Li₃H⁸⁺ as a chain of two pairs: a lower bound from the local energy of a Jastrow function, built term by term from a shortlist

Two electrons move around these fixed nuclei, with positions (x, y, z) in bohr:
  1: charge 1 at (0, 0, −0.922)
  2: charge 3 at (0, 0, −0.522)
  3: charge 3 at (0, 0, 0.078)
  4: charge 3 at (0, 0, 0.478)
E is the ground-state energy. In atomic units, without the constant repulsion between the nuclei, H = −∇²/2 + V, where ∇ acts on the coordinates of both electrons, u is the distance between them, and V is 1/u plus the sum over electrons and nuclei of −(charge)/(distance). Write Δ for ∇².
A variational calculation with many Gaussians gives −32.818, a little above E (computed). The task is to prove a lower bound without a basis set.

Terms that are alike share a coefficient, and are written as sums:
  Σ is over all the nuclei
  Σ_A is over nucleus 1
  Σ_B is over nucleus 2
  Σ_C is over nucleus 3
  Σ_D is over nucleus 4
  Σ_K is over the pair (1, 2), 0.40 apart
  Σ_L is over the pair (3, 4), 0.40 apart
  Σ_M is over the pair (2, 3), 0.60 apart
Inside a sum, a is an electron's distance from the first nucleus and b from the second. So |∇a| = 1 and Δa = 2/a, and c = ∇a·∇b is the cosine of the angle between the directions to the two nuclei. Also r² = x² + y² + z². A term for one electron stands for its sum over both.
Terms for both electrons depend on u and, inside a sum, on the electrons' distances a₁ and a₂ from the nucleus, on Hylleraas's coordinates s = a₁ + a₂ and t = a₁ − a₂, and on the scalar product h of their positions measured from it. In those terms p = a₁a₂, and c is instead h/p, the cosine of the angle between the electrons. Then
  |∇s|² = 2, |∇t|² = 2, |∇u|² = 2, |∇h|² = (s² + t²)/2, ∇s·∇t = 0, ∇s·∇u = s(1 − c)/u, ∇s·∇h = sc, ∇t·∇u = t(1 + c)/u, ∇t·∇h = −tc, ∇u·∇h = −u, Δs = 2s/p, Δt = −2t/p, Δu = 4/u, Δh = 0.

The local energy of φ = exp(−S) is
  W = Hφ/φ = V + ΔS/2 − |∇S|²/2.
For any state ψ, integration by parts gives ⟨ψ|H − W|ψ⟩ = ∫|∇ψ − ψ∇φ/φ|²/2 ≥ 0, so E ≥ inf W (Barta's inequality). Here S must be finite inside the region. It may have cusps, but no kink across a surface, which would add a delta function to W. W is concave in the coefficients of S, so optimizing them is a convex problem with one constraint for each configuration, and only a few constraints are active. Adding a multiple of f to S changes W at the rate Δf/2 − ∇S·∇f. It can raise the best bound by at most its coefficient times the sum of these rates, weighted by the active constraints' Lagrange multipliers. Limits are for ε → 0⁺. Where W diverges, the constraint is that its leading coefficient is not negative, and the rates are those of that coefficient. The rates use the printed coefficients. Multipliers and optimized values are only computed. The multipliers add up to 1, apart from those where W diverges, and negligible ones are left out. “Proved” means that W ≥ the bound was verified for all configurations by interval arithmetic on boxes, with 1/r as a coordinate far away, and with each pole bounded through its coefficient. In six dimensions that is costly, so only the last S is proved. To keep it affordable, the optimization holds the coefficient of each pole at a nucleus above 0.036, and that of 1/u above 0.15. The proved bound is rounded down, and the gaps and the final percentage come from the printed energies.

Start with S = α Σ_A(a) + β Σ_B(a) + γ Σ_C(a) + δ Σ_D(a), a product of orbitals on all the nuclei. W's poles at the nuclei must not be negative, so α ≥ 1, β ≥ 3, γ ≥ 3 and δ ≥ 3. But far away all the ∇a are parallel, so |∇S|² tends to at least 200, and the best bound is only −100. S needs each cusp only near its own nucleus.

The first new term comes from a scan of logarithms and reciprocals of sums over the nuclei, with constants sized from the charges and the variational calculation. Every candidate in turn is added, with all the coefficients roughly optimized, and one is picked by how much of the gap to the computed E it closes, with a penalty for its length. The other candidates shown are sampled afterwards, favouring those that gain, but leaving out any that beat it or nearly tie.

Round 1. About 220 candidates are tried for a term ηf, including these:
  f = ln(Σ_A(exp(−3a)) + Σ_B(exp(−3a)) + 0.03 Σ_C(exp(−3a)) + Σ_D(exp(−3a))).
  f = ln(Σ_A(exp(−3a)) + Σ_B(exp(−3a)) + 1.5 Σ_C(exp(−3a)) + Σ_D(exp(−3a))).
  f = ln(Σ(1/(2 + a)⁴)), for which, with m for the sum, ∇m = Σ((−4/(2 + a)⁵)∇a), Δm = Σ(20/(2 + a)⁶ − 8/(a(2 + a)⁵)) and Δf = Δm/m − |∇m|²/m².
  f = ln(Σ_A(exp(−6a)) + Σ_B(exp(−6a)) + 1.5 Σ_C(exp(−6a)) + Σ_D(exp(−6a))).
With all the coefficients optimized again:
  f | best η | bound
  ln(Σ_A(exp(−3a)) + Σ_B(exp(−3a)) + 0.03 Σ_C(exp(−3a)) + Σ_D(exp(−3a))) | −1.4 | −40.5
  ln(Σ_A(exp(−3a)) + Σ_B(exp(−3a)) + 1.5 Σ_C(exp(−3a)) + Σ_D(exp(−3a))) | −1.3 | −34.6
  ln(Σ(1/(2 + a)⁴)) | −3.0 | −36.3
  ln(Σ_A(exp(−6a)) + Σ_B(exp(−6a)) + 1.5 Σ_C(exp(−6a)) + Σ_D(exp(−6a))) | −0.49 | −37.1
Keep ln(Σ_A(exp(−3a)) + Σ_B(exp(−3a)) + 1.5 Σ_C(exp(−3a)) + Σ_D(exp(−3a))), so that S = α Σ_A(a) + β Σ_B(a) + γ Σ_C(a) + δ Σ_D(a) + η ln(Σ_A(exp(−3a)) + Σ_B(exp(−3a)) + 1.5 Σ_C(exp(−3a)) + Σ_D(exp(−3a))).
Refined further, the optimum has η ≈ −1.32, δ ≈ 0.56, γ ≈ 0.0935, β ≈ 0.781 and α ≈ −0.315, and before rounding gives inf W ≈ −34.62 (computed), which leaves a gap of 1.8 to the computed E.
At the optimum, the active constraints are:
  (1) electron 1 at (−0.25, 0, 0.27), 0.32 from nucleus 3; electron 2 at (0.37, 0, 0.02), 0.37 from nucleus 3; u ≈ 0.67: multiplier 0.87
  (2) electron 1 at (0, 0, −0.61), 0.088 from nucleus 2; electron 2 at (0.16, 0, 0.27), 0.25 from nucleus 3; u ≈ 0.89: multiplier 0.13
  (3) electron 1 at (ε, 0, 0.078), on nucleus 3; electron 2 at (1.69, 0, 2.17), 2.4 from nucleus 4; u ≈ 2.7: εW → γ − 2.23η − 3 (to three digits), multiplier 1.3

Later terms often gain nothing until others are there, so a larger search, which is not shown, first makes a shortlist. From about 340 simple terms, sized in the same way, it adds many to S, picking each to reduce the mean square of W's shortfall below a goal near the computed E. It then drops the least useful of them until eight are left, and repeats the adding and dropping twice more.
The later rounds go back to the S of round 1, and only decide in what order to add these terms, and when to stop. Each optimizes roughly with every unused one, then fully with the three that look best, and keeps the best of those. Their pairs are tried too, and the best pair is kept instead if it does clearly better and none of the three gains much alone. Only then are the pairs shown, without near-ties. A few other terms are drawn at random for comparison. They are never kept, and are left out if they nearly tie with the best of the three, or beat it.

Round 2. The shortlist has eight candidates for a term ζf, and these look best:
  f = Σ_K(ln(0.3 + (a − b)²)), Δf = Σ_K(4(a − b)/(a(0.3 + (a − b)²)) − 4(a − b)/(b(0.3 + (a − b)²)) + 4(1 − c)/(0.3 + (a − b)²) + 8(a − b)²(c − 1)/(0.3 + (a − b)²)²).
  f = u/(1 + u), Δf = 4/(u(1 + u)) − 8/(1 + u)² + 4u/(1 + u)³.
  f = Σ(u²/(2 + s)), Δf = Σ(12/(2 + s) − 4s(1 − c)/(2 + s)² − 2su²/(p(2 + s)²) + 4u²/(2 + s)³).
Another, for comparison:
  f = Σ_M(1/(a + b)), Δf = Σ_M(−2/(a(a + b)²) − 2/(b(a + b)²) + 4(1 + c)/(a + b)³).
One term drawn for comparison is left out, because its weighted sum of rates is unreliable.
With all the coefficients optimized again:
  f | rates at (1), (2), (3) | weighted sum | best ζ | bound
  Σ_K(ln(0.3 + (a − b)²)) | 0.42, 6.2, 0 | 1.2 | 0.34 | −34.34
  u/(1 + u) | −2.0, −1.0, 0 | −1.9 | −0.31 | −34.11
  Σ(u²/(2 + s)) | −5.4, −5.3, −0.33 | −5.8 | −0.060 | −34.36
  Σ_M(1/(a + b)) | 7.5, 1.0, −2.8 | 3.0 | 0.047 | −34.50
Keep u/(1 + u), so that S = α Σ_A(a) + β Σ_B(a) + γ Σ_C(a) + δ Σ_D(a) + η ln(Σ_A(exp(−3a)) + Σ_B(exp(−3a)) + 1.5 Σ_C(exp(−3a)) + Σ_D(exp(−3a))) + ζu/(1 + u).
Refined further, the optimum has ζ ≈ −0.333, η ≈ −1.34, δ ≈ 0.661, γ ≈ 0.0551, β ≈ 0.664 and α ≈ −0.165, and before rounding gives inf W ≈ −34.11 (computed), which leaves a gap of 1.3.
At the optimum, the active constraints are:
  (1) electron 1 at (0.23, 0, 0.3), 0.29 from nucleus 4; electron 2 at (0.37, 0, −0.35), 0.41 from nucleus 2; u ≈ 0.66: multiplier 0.88
  (2) electron 1 at (0.02, 0, −0.6), 0.081 from nucleus 2; electron 2 at (0.24, 0, 0.28), 0.31 from nuclei 3 and 4; u ≈ 0.91: multiplier 0.12
  (3) electron 1 at (ε, 0, 0.078), on nucleus 3; electron 2 at (1.69, 0, 2.17), 2.4 from nucleus 4; u ≈ 2.7: εW → γ − 2.23η − 3 (to three digits), multiplier 1.3

Round 3. The shortlist has seven candidates for a term κf, and these look best:
  f = Σ_K(ln(0.3 + (a − b)²)).
  f = Σ_K((a − b)³), Δf = Σ_K(−6a²/b + 30a + 6b²/a − 30b − 12ac + 12bc).
  f = ln(Σ(a)), for which, with m for the sum, ∇m = Σ((1)∇a), Δm = Σ(2/a) and Δf = Δm/m − |∇m|²/m².
Others, for comparison:
  f = ln(Σ_A(exp(−4a)) + 10 Σ_B(exp(−4a)) + Σ_C(exp(−4a)) + Σ_D(exp(−4a))).
  f = Σ_A(ln(0.3 + a²)), Δf = Σ_A(6/(0.3 + a²) − 4a²/(0.3 + a²)²).
  f = Σ_D(ln(0.1 + a)), Δf = Σ_D(2/(a(0.1 + a)) − 1/(0.1 + a)²).
  f = Σ_B(u²/(2 + s + u)²), Δf = Σ_B(12/(2 + s + u)² − 8s(1 − c)/(2 + s + u)³ − 24u/(2 + s + u)³ − 4su²/(p(2 + s + u)³) + 12su(1 − c)/(2 + s + u)⁴ + 24u²/(2 + s + u)⁴).
With all the coefficients optimized again:
  f | rates at (1), (2), (3) | weighted sum | best κ | bound
  Σ_K(ln(0.3 + (a − b)²)) | 1.2, 3.3, 0 | 1.5 | 0.38 | −33.80
  Σ_K((a − b)³) | 0.35, 2.3, 0 | 0.58 | 0.68 | −33.84
  ln(Σ(a)) | −2.1, 4.1, 0.50 | −0.71 | −0.21 | −34.00
  ln(Σ_A(exp(−4a)) + 10 Σ_B(exp(−4a)) + Σ_C(exp(−4a)) + Σ_D(exp(−4a))) | 7.05, −30.4, −1.88 | 0.11 | no gain (meaning under about 1% of what is left to gain)
  Σ_A(ln(0.3 + a²)) | −1.7, 9.8, 0 | −0.32 | −0.13 | −34.08
  Σ_D(ln(0.1 + a)) | −1.7, −2.8, 0 | −1.8 | −0.038 | −34.04
  Σ_B(u²/(2 + s + u)²) | 0.17, −0.50, 0 | 0.090 | 0.46 | −34.07
Keep Σ_K(ln(0.3 + (a − b)²)), so that S = α Σ_A(a) + β Σ_B(a) + γ Σ_C(a) + δ Σ_D(a) + η ln(Σ_A(exp(−3a)) + Σ_B(exp(−3a)) + 1.5 Σ_C(exp(−3a)) + Σ_D(exp(−3a))) + ζu/(1 + u) + κ Σ_K(ln(0.3 + (a − b)²)).
Refined further, the optimum has κ ≈ 0.381, ζ ≈ −0.322, η ≈ −1.25, δ ≈ 0.699, γ ≈ 0.246, β ≈ 1.39 and α ≈ −0.998, and before rounding gives inf W ≈ −33.8 (computed), which leaves a gap of 0.98.
At the optimum, the active constraints are:
  (1) electron 1 at (0.21, 0, 0.4), 0.22 from nucleus 4; electron 2 at (0.36, 0, −0.2), 0.45 from nucleus 3; u ≈ 0.62: multiplier 0.82
  (2) electron 1 at (0.1, 0, 0.04), 0.11 from nucleus 3; electron 2 at (0.5, 0, −0.26), 0.56 from nucleus 2; u ≈ 0.50: multiplier 0.11
  (3) electron 1 at (−0.28, 0, 0.32), 0.32 from nucleus 4; electron 2 at (0.36, 0, −0.11), 0.41 from nucleus 3; u ≈ 0.77: multiplier 0.04
  (4) electron 1 at (0.004, 0, −0.565), 0.043 from nucleus 2; electron 2 at (0.235, 0, 0.319), 0.28 from nucleus 4; u ≈ 0.91: multiplier 0.03
  (5) electron 1 at (ε, 0, 0.078), on nucleus 3; electron 2 at (0.28, 0, −0.5), 0.28 from nucleus 2; u ≈ 0.64: εW → γ − 2.23η − 3 (to three digits), multiplier 0.97
  (6) electron 1 at (ε, 0, −0.922), on nucleus 1; electron 2 at (0.18, 0, −0.04), 0.22 from nucleus 3; u ≈ 0.90: εW → α − 2.16η − 1.74κ − 1 (to three digits), multiplier 0.095

Round 4. The shortlist has six candidates for a term νf, and these look best:
  f = Σ(t²/(0.5 + u)²), Δf = Σ(4/(0.5 + u)² − 4t²/(p(0.5 + u)²) − 8t²(2 + c)/(u(0.5 + u)³) + 12t²/(0.5 + u)⁴).
  f = ln(Σ(a)).
  f = Σ_B(√(0.03 + a²)), Δf = Σ_B(3/√(0.03 + a²) − a²/((0.03 + a²)√(0.03 + a²))).
Others, for comparison:
  f = ln(Σ(1/(0.2 + a)²)), for which, with m for the sum, ∇m = Σ((−2/(0.2 + a)³)∇a), Δm = Σ(6/(0.2 + a)⁴ − 4/(a(0.2 + a)³)) and Δf = Δm/m − |∇m|²/m².
  f = ln(Σ_A(exp(−6a)) + 0.5 Σ_B(exp(−6a)) + Σ_C(exp(−6a)) + Σ_D(exp(−6a))).
With all the coefficients optimized again:
  f | rates at (1), (2), (3), (4), (5), (6) | weighted sum | best ν | bound
  Σ(t²/(0.5 + u)²) | −3.1, −8.7, 4.3, −19, −0.98, −0.92 | −4.9 | −0.031 | −33.71
  ln(Σ(a)) | −2.1, 2.4, −2.6, 8.6, 0.50, 0.36 | −0.78 | −0.25 | −33.70
  Σ_B(√(0.03 + a²)) | −0.80, 1.4, −0.76, 6.6, 0, 0 | −0.33 | −0.20 | −33.78
  ln(Σ(1/(0.2 + a)²)) | 9.3, −8.5, 12, −95, −8.3, −8.7 | −4.6 | −0.0058 | −33.79
  ln(Σ_A(exp(−6a)) + 0.5 Σ_B(exp(−6a)) + Σ_C(exp(−6a)) + Σ_D(exp(−6a))) | 12, −12, 18, −76, −5.4, −5.7 | 1.2 | no gain
Keep ln(Σ(a)), so that S = α Σ_A(a) + β Σ_B(a) + γ Σ_C(a) + δ Σ_D(a) + η ln(Σ_A(exp(−3a)) + Σ_B(exp(−3a)) + 1.5 Σ_C(exp(−3a)) + Σ_D(exp(−3a))) + ζu/(1 + u) + κ Σ_K(ln(0.3 + (a − b)²)) + ν ln(Σ(a)).
Refined further, the optimum has ν ≈ −0.259, κ ≈ 0.358, ζ ≈ −0.351, η ≈ −1.25, δ ≈ 0.705, γ ≈ 0.405, β ≈ 1.51 and α ≈ −0.939, and before rounding gives inf W ≈ −33.7 (computed), which leaves a gap of 0.88.
At the optimum, the active constraints are:
  (1) electron 1 at (0.167, 0.001, 0.437), 0.17 from nucleus 4; electron 2 at (0.317, 0, −0.163), 0.40 from nucleus 3; u ≈ 0.62: multiplier 0.61
  (2) electron 1 at (0.113, 0, 0.034), 0.12 from nucleus 3; electron 2 at (0.812, 0, −0.154), 0.84 from nucleus 3; u ≈ 0.72: multiplier 0.37
  (3) electron 1 at (0, 0, −0.57), 0.048 from nucleus 2; electron 2 at (0, 0, 0), 0.078 from nucleus 3; u ≈ 0.57: multiplier 0.02
  (4) electron 1 at (ε, 0, −0.922), on nucleus 1; electron 2 at (0.18, 0, −0.04), 0.22 from nucleus 3; u ≈ 0.90: εW → α − 2.16η − 1.74κ + 0.357ν − 1 (to three digits), multiplier 0.053

Round 5. The shortlist has five candidates for a term τf, and these look best:
  f = Σ(t²/(0.5 + u)²).
  f = Σ(u²/(2 + s)).
  f = Σ_L(ln(0.3 + ab)), Δf = Σ_L(2a/(b(0.3 + ab)) + 2b/(a(0.3 + ab)) + 2c/(0.3 + ab) − a²/(0.3 + ab)² − b²/(0.3 + ab)² − 2abc/(0.3 + ab)²).
Others, for comparison:
  f = Σ_L((a − b)²), Δf = Σ_L(12 − 4a/b − 4b/a − 4c).
  f = Σ_M(ln(0.03 + ab)), Δf = Σ_M(2a/(b(0.03 + ab)) + 2b/(a(0.03 + ab)) + 2c/(0.03 + ab) − a²/(0.03 + ab)² − b²/(0.03 + ab)² − 2abc/(0.03 + ab)²).
  f = Σ_A(u/(0.5 + s)²), Δf = Σ_A(4/(u(0.5 + s)²) − 4s(1 − c)/(u(0.5 + s)³) − 4su/(p(0.5 + s)³) + 12u/(0.5 + s)⁴).
  f = Σ_A(t²/((1 + s)(1 + u))), Δf = Σ_A(4/((1 + s)(1 + u)) − 4t²/(p(1 + s)(1 + u)) − 4t²(2 + c)/(u(1 + s)(1 + u)²) + 4t²/((1 + s)(1 + u)³) − 2st²/(p(1 + s)²(1 + u)) + 2st²(1 − c)/(u(1 + s)²(1 + u)²) + 4t²/((1 + s)³(1 + u))).
With all the coefficients optimized again:
  f | rates at (1), (2), (3), (4) | weighted sum | best τ | bound
  Σ(t²/(0.5 + u)²) | −4.7, −13, −30, −0.92 | −8.3 | −0.038 | −33.49
  Σ(u²/(2 + s)) | 3.5, 5.2, 5.0, −0.096 | 4.2 | 0.018 | −33.63
  Σ_L(ln(0.3 + ab)) | 0.92, 1.1, 9.7, 0 | 1.2 | 0.025 | −33.68
  Σ_L((a − b)²) | 0.29, −2.0, −9.1, 0 | −0.75 | no gain
  Σ_M(ln(0.03 + ab)) | −9.3, 4.4, 170, 0 | −0.65 | no gain
  Σ_A(u/(0.5 + s)²) | 0.21, 0.28, −1.1, −0.66 | 0.17 | 0.30 | −33.67
  Σ_A(t²/((1 + s)(1 + u))) | −0.22, 0.13, −1.2, −0.62 | −0.14 | no gain
Keep Σ(t²/(0.5 + u)²), so that S = α Σ_A(a) + β Σ_B(a) + γ Σ_C(a) + δ Σ_D(a) + η ln(Σ_A(exp(−3a)) + Σ_B(exp(−3a)) + 1.5 Σ_C(exp(−3a)) + Σ_D(exp(−3a))) + ζu/(1 + u) + κ Σ_K(ln(0.3 + (a − b)²)) + ν ln(Σ(a)) + τ Σ(t²/(0.5 + u)²).
Refined further, the optimum has τ ≈ −0.0384, ν ≈ −0.343, κ ≈ 0.352, ζ ≈ −0.422, η ≈ −1.24, δ ≈ 0.714, γ ≈ 0.453, β ≈ 1.53 and α ≈ −0.901, and before rounding gives inf W ≈ −33.49 (computed), which leaves a gap of 0.67.
At the optimum, the active constraints with the largest multipliers are:
  (1) electron 1 at (−0.2, 0, 0.39), 0.22 from nucleus 4; electron 2 at (0.34, 0, −0.16), 0.42 from nucleus 3; u ≈ 0.77: multiplier 0.403
  (2) electron 1 at (0.07, 0, 0), 0.10 from nucleus 3; electron 2 at (0.31, 0, −0.18), 0.40 from nucleus 3; u ≈ 0.30: multiplier 0.28
  (3) electron 1 at (0.03, 0, 0.61), 0.14 from nucleus 4; electron 2 at (0.44, 0, −0.21), 0.53 from nucleus 3; u ≈ 0.92: multiplier 0.18
  (4) electron 1 at (0.17, 0, 0.44), 0.17 from nucleus 4; electron 2 at (0.42, 0, −0.19), 0.50 from nucleus 3; u ≈ 0.68: multiplier 0.08

Round 6. The shortlist has four candidates for a term ξf, and these look best:
  f = Σ(u²/(2 + s)).
  f = Σ_L(ln(0.3 + ab)).
  f = Σ_K((a − b)³).
Others, for comparison:
  f = Σ_A(t²/(0.5 + s)³), Δf = Σ_A(4/(0.5 + s)³ − 4t²/(p(0.5 + s)³) − 6st²/(p(0.5 + s)⁴) + 24t²/(0.5 + s)⁵).
  f = Σ_A(ln(1 + a)), Δf = Σ_A(2/(a(1 + a)) − 1/(1 + a)²).
With all the coefficients optimized again:
  f | best ξ | bound
  Σ(u²/(2 + s)) | −0.0067 | −33.49
  Σ_L(ln(0.3 + ab)) | 0.048 | −33.45
  Σ_K((a − b)³) | 0.46 | −33.48
  Σ_A(t²/(0.5 + s)³) | no gain
  Σ_A(ln(1 + a)) | no gain
Some pairs, as ξf + θg:
  f | g | best ξ, θ | bound
  Σ_L(ln(0.3 + ab)) | Σ(u²/(2 + s)) | 0.066, −0.011 | −33.43
  Σ_K((a − b)³) | Σ(u²/(2 + s)) | 0.36, −0.0038 | −33.47
  Σ_L(ln(0.3 + ab)) | Σ_K((a − b)³) | 0.060, 0.27 | −33.40
Keep Σ_L(ln(0.3 + ab)) and Σ_K((a − b)³), so that S = α Σ_A(a) + β Σ_B(a) + γ Σ_C(a) + δ Σ_D(a) + η ln(Σ_A(exp(−3a)) + Σ_B(exp(−3a)) + 1.5 Σ_C(exp(−3a)) + Σ_D(exp(−3a))) + ζu/(1 + u) + κ Σ_K(ln(0.3 + (a − b)²)) + ν ln(Σ(a)) + τ Σ(t²/(0.5 + u)²) + ξ Σ_L(ln(0.3 + ab)) + θ Σ_K((a − b)³).
Refined further, the optimum has θ ≈ 0.263, ξ ≈ 0.0608, τ ≈ −0.0411, ν ≈ −0.4, κ ≈ 0.299, ζ ≈ −0.425, η ≈ −1.21, δ ≈ 0.729, γ ≈ 0.464, β ≈ 1.62 and α ≈ −0.947, and before rounding gives inf W ≈ −33.4 (computed), which leaves a gap of 0.58.
At the optimum, the active constraints with the largest multipliers, apart from those where W diverges, are:
  (1) electron 1 at (−0.16, 0.001, 0.33), 0.22 from nucleus 4; electron 2 at (0.519, 0, −0.278), 0.57 from nucleus 2; u ≈ 0.91: multiplier 0.647
  (2) electron 1 at (0.08, 0, 0.01), 0.10 from nucleus 3; electron 2 at (0.34, 0, −0.18), 0.43 from nucleus 3; u ≈ 0.32: multiplier 0.23
  (3) electron 1 at (−0.15, 0, 0.05), 0.15 from nucleus 3; electron 2 at (2.17, 0, 0.38), 2.2 from nuclei 3 and 4; u ≈ 2.3: multiplier 0.04
  (4) electron 1 at (0, 0, 0.69), 0.21 from nucleus 4; electron 2 at (0.58, 0, −0.27), 0.63 from nucleus 2; u ≈ 1.1: multiplier 0.04

Round 7. The shortlist has two candidates for a term ωf:
  f = Σ(u²/(2 + s)).
  f = Σ_B(√(0.03 + a²)).
Others, for comparison:
  f = Σ(h²/(0.3 + s)⁴), Δf = Σ((s² + t²)/(0.3 + s)⁴ − 8h²s/(p(0.3 + s)⁵) − 16hsc/(0.3 + s)⁵ + 40h²/(0.3 + s)⁶).
  f = ln(Σ_A(exp(−4a)) + 1.5 Σ_B(exp(−4a)) + Σ_C(exp(−4a)) + Σ_D(exp(−4a))).
With all the coefficients optimized again:
  f | best ω | bound
  Σ(u²/(2 + s)) | −0.013 | −33.38
  Σ_B(√(0.03 + a²)) | −0.44 | −33.32
  Σ(h²/(0.3 + s)⁴) | no gain
  ln(Σ_A(exp(−4a)) + 1.5 Σ_B(exp(−4a)) + Σ_C(exp(−4a)) + Σ_D(exp(−4a))) | no gain
Keep Σ_B(√(0.03 + a²)), so that S = α Σ_A(a) + β Σ_B(a) + γ Σ_C(a) + δ Σ_D(a) + η ln(Σ_A(exp(−3a)) + Σ_B(exp(−3a)) + 1.5 Σ_C(exp(−3a)) + Σ_D(exp(−3a))) + ζu/(1 + u) + κ Σ_K(ln(0.3 + (a − b)²)) + ν ln(Σ(a)) + τ Σ(t²/(0.5 + u)²) + ξ Σ_L(ln(0.3 + ab)) + θ Σ_K((a − b)³) + ω Σ_B(√(0.03 + a²)).
Refined further, the optimum has ω ≈ −0.438, θ ≈ 0.697, ξ ≈ 0.134, τ ≈ −0.0451, ν ≈ −0.251, κ ≈ 0.247, ζ ≈ −0.424, η ≈ −1.14, δ ≈ 0.729, γ ≈ 0.432, β ≈ 1.78 and α ≈ −0.773, and before rounding gives inf W ≈ −33.32 (computed), which leaves a gap of 0.50.
The search went on, but no later round gained much, so the rest of the shortlist is left unused.

With the coefficients rounded one at a time, optimizing the rest again, and with room left for the interval arithmetic,
  S = −0.77 Σ_A(a) + 1.745 Σ_B(a) + 0.44 Σ_C(a) + 0.724 Σ_D(a) − 1.15 ln(Σ_A(exp(−3a)) + Σ_B(exp(−3a)) + 1.5 Σ_C(exp(−3a)) + Σ_D(exp(−3a))) − 0.42u/(1 + u) + 0.23 Σ_K(ln(0.3 + (a − b)²)) − 0.26 ln(Σ(a)) − 0.04 Σ(t²/(0.5 + u)²) + 0.12 Σ_L(ln(0.3 + ab)) + 0.7 Σ_K((a − b)³) − 0.4 Σ_B(√(0.03 + a²))
is proved to give E ≥ −33.38. Without the electrons' repulsion the energy would be −35.02 (computed), so the bound recovers about 74% of what the repulsion adds.